Frustrating spins 5/2 on a doubly bridged pair of triangles

All 6 sites have spin s = 5/2. H = Σ J Sᵢ·Sⱼ over 8 bonds:
J = 2 on 1–3, 2–3, 4–5, 5–6
J = 1 on 2–5, 3–4
J = x on 1–2, 4–6
As x rises from 0, bound the first point x* at which the ground state's total spin changes.

Bounds are rounded outwards (lower ones down, upper ones up), and the intercepts and slopes of the states' lines are rounded up. Percentages come from the printed bounds.

Write H = A + xB. For x ≤ 0, Lieb–Mattis applies to the sublattices {1,2,4,6} and {3,5}, of spins 4×5/2 = 10 and 2×5/2 = 5, so S = 5. Let E be the lowest energy with S = 5, and F that of the other 15 sectors. Certified diagonalization (0.5 s) gives, at x = 0:
S | multiplets | energy ≥ | slope ⟨B⟩ ≤
1 | 315 | −57.105 | 7.754
2 | 475 | −60.858 | 8.359
3 | 575 | −64.406 | 9.469
4 | 609 | −67.764 | 10.845
5 | 581 | −70.953 | 12.376
6 | 505 | −63.274 | 12.348
7 | 405 | −54.367 | 12.312
8 | 300 | −44.217 | 12.274
The 8 sectors left out have energy ≥ −53.220.

Split B into solvable pieces:
  S₁·S₂ ≥ −(5/2)×(5/2 + 1) = −8.75; likewise S₄·S₆
So B ≥ −2×8.75 = −17.5. By Weyl, F ≥ −67.764 − 17.5x while E's state at x = 0 gives E ≤ −70.952 + 12.376x, so x* ≥ 3.188/29.876 ≥ 0.106.

E and F are concave, so they lie above their chords and below their states' lines ⟨A⟩ + x⟨B⟩. The spin holds while one of E's lines is under F's chords, and has changed once one of F's lines is under E's chords. A coarse scan first finds the spin changed at x = 1.5, so start there.
x = 1.5: E ≥ −52.569 with line −70.574 + 12.004x, and F ≥ −57.984 (S = 1) with line −50.917 − 4.71x.
  −70.952 + 12.376x minus F's chord is −3.188 at 0 and 5.596 at 1.5, so x* ≥ 1.5×3.188/8.784 ≥ 0.54.
  −50.917 − 4.71x minus E's chord is 20.036 at 0 and −5.413 at 1.5, so x* ≤ 1.5×20.036/25.449 ≤ 1.19.
x = 1: E ≥ −58.636 with line −70.863 + 12.229x, and F ≥ −58.515 (S = 4) with line −66.439 + 7.925x.
  [0, 1] is safe: at worst, at 1, −58.634 < −58.515.
  −70.863 + 12.229x minus F's chord is −0.119 at 1 and 5.4645 at 1.5, so x* ≥ 1 + 0.5×0.119/5.5835 ≥ 1.010.
  −66.439 + 7.925x minus E's chord is 0.122 at 1 and −1.9825 at 1.5, so x* ≤ 1 + 0.5×0.122/2.1045 ≤ 1.029.
x = 1.04: E ≥ −58.1468 with line −70.8523 + 12.217x, and F ≥ −58.1993 (S = 4) with line −66.3729 + 7.8594x.
  −70.8523 + 12.217x minus F's chord is −0.1203 at 1 and 0.05268 at 1.04, so x* ≥ 1 + 0.04×0.1203/0.17298 ≥ 1.0278.
  −66.3729 + 7.8594x minus E's chord is 0.1225 at 1 and −0.052324 at 1.04, so x* ≤ 1 + 0.04×0.1225/0.174824 ≤ 1.0281.

So 1.0278 ≤ x* ≤ 1.0281. The width is 0.029% of the lower end, and Weyl's bound reached 10% of that end. To first order in x, S = 4 would cross at (−67.764 + 70.953)/(12.376 − 10.845) ≈ 2.08. Classical spins start to cant near 1.00. Further diagonalization finds a ground state with S = 4 at x = 1.04; S = 1 at x = 1.5; S = 0 at x = 2; S = 1 at x = 3; S = 2 at x = 5; S = 3 at x = 10.